Temple and Schur bounds for Mn₄ as a centred triangle

Site 1 is Mn³⁺ (s = 2); sites 2, 3, 4 are Mn⁴⁺ (s = 3/2). H = Σ J Sᵢ·Sⱼ over 6 bonds (model values, cm⁻¹):
J = 45 on 1–2
J = 44 on 1–4
J = 40 on 1–3, 2–3, 3–4
J = 35 on 2–4
Bound E(S), the lowest energy of total spin S, and find the ground state's spin.

Bounds are rounded outwards (lower ones down, upper ones up), and the terms of Schur's sum are rounded up. Errors and differences come from the printed numbers.

With S(…) summing spins, H is H₀ = 35 S₂·S₄ + 44 S₁·S(2,4) + 40 S(1,2,4)·S₃ plus V = S₁·S₂. If S(2,4) and S(1,2,4) have spins a and b, H₀ has Kambe's levels ε = −4.5 a(a+1) + 2 b(b+1) + 20 S(S+1) − 338.25. Also S₁·S₂ ≥ −(3/2)×(2 + 1) = −4.5.

By Weyl, a sector's nth level is at least its nth ε − 4.5; ρ is this bound for n = 2. Its first Kambe state has ⟨H⟩ = η ≥ E, where each bond of V adds J × projection factors × the dot product of the groups it joins. V's squared elements w to other states follow from 6j symbols, and only nonzero ones are listed. Temple gives E ≥ η − Σw/(ρ − η) if η < ρ. The Schur complement gives E ≥ L if L < ρ and Σ w/(ε − 4.5 − L) ≤ η − L.

S = 1/2, 7 multiplets: (a, b) = (3, 1) at ε = −373.25, (3, 2) at −365.25, (2, 1) at −346.25, (2, 2) at −338.25, …
  η = −373.25 + 1×(1/2)×(−8) = −377.25, and ρ = −369.75.
  To (2, 1) at −346.25: w = 7/10 = 0.7
  Temple: E ≥ −377.25 − 0.7/7.5 ≥ −377.3434.
  Schur: L = −377.2764 works, as 0.7/26.5264 ≤ 0.02639 ≤ 0.0264.

S = 3/2, 11 multiplets: (a, b) = (3, 1) at ε = −313.25, (3, 2) at −305.25, (3, 3) at −293.25, (2, 0) at −290.25, …
  η = −313.25 + 1×(1/2)×(−8) = −317.25, and ρ = −309.75.
  To (2, 1) at −286.25: w = 7/10 = 0.7
  Temple: E ≥ −317.25 − 0.7/7.5 ≥ −317.3434.
  Schur: L = −317.2764 works, as 0.7/26.5264 ≤ 0.02639 ≤ 0.0264.

Diagonalization certifies −377.2745729 ≤ E(1/2) ≤ −377.2745728. Errors from that upper end, relative to η − E ≈ −377.25 + 377.2745728 = 0.0245728, with Schur and Ritz keeping the lowest Kambe states exactly:
  Weyl: ≥ −377.75 (1935%)
  Temple: ≥ −377.3434 (280%)
  1 to 2 states: ≥ −377.2764 (7.4%), ≤ −377.25 (100%)
  3 states: ≥ −377.2745751 (<0.01%), ≤ −377.274540 (0.13%)
Second-order perturbation theory, −377.25 − 0.7/27 ≈ −377.2759, is too low by 5.4% of η − E.

For other spins Weyl gives E(5/2) ≥ −217.75 from (3, 1), E(7/2) ≥ −69.75 from (3, 2), E(9/2) ≥ 122.25 from (3, 3), and no less for the rest. So S = 1/2 is lowest, by between −317.2764 + 377.2745728 = 59.9981728 and −317.25 + 377.2745729 = 60.0245729 cm⁻¹.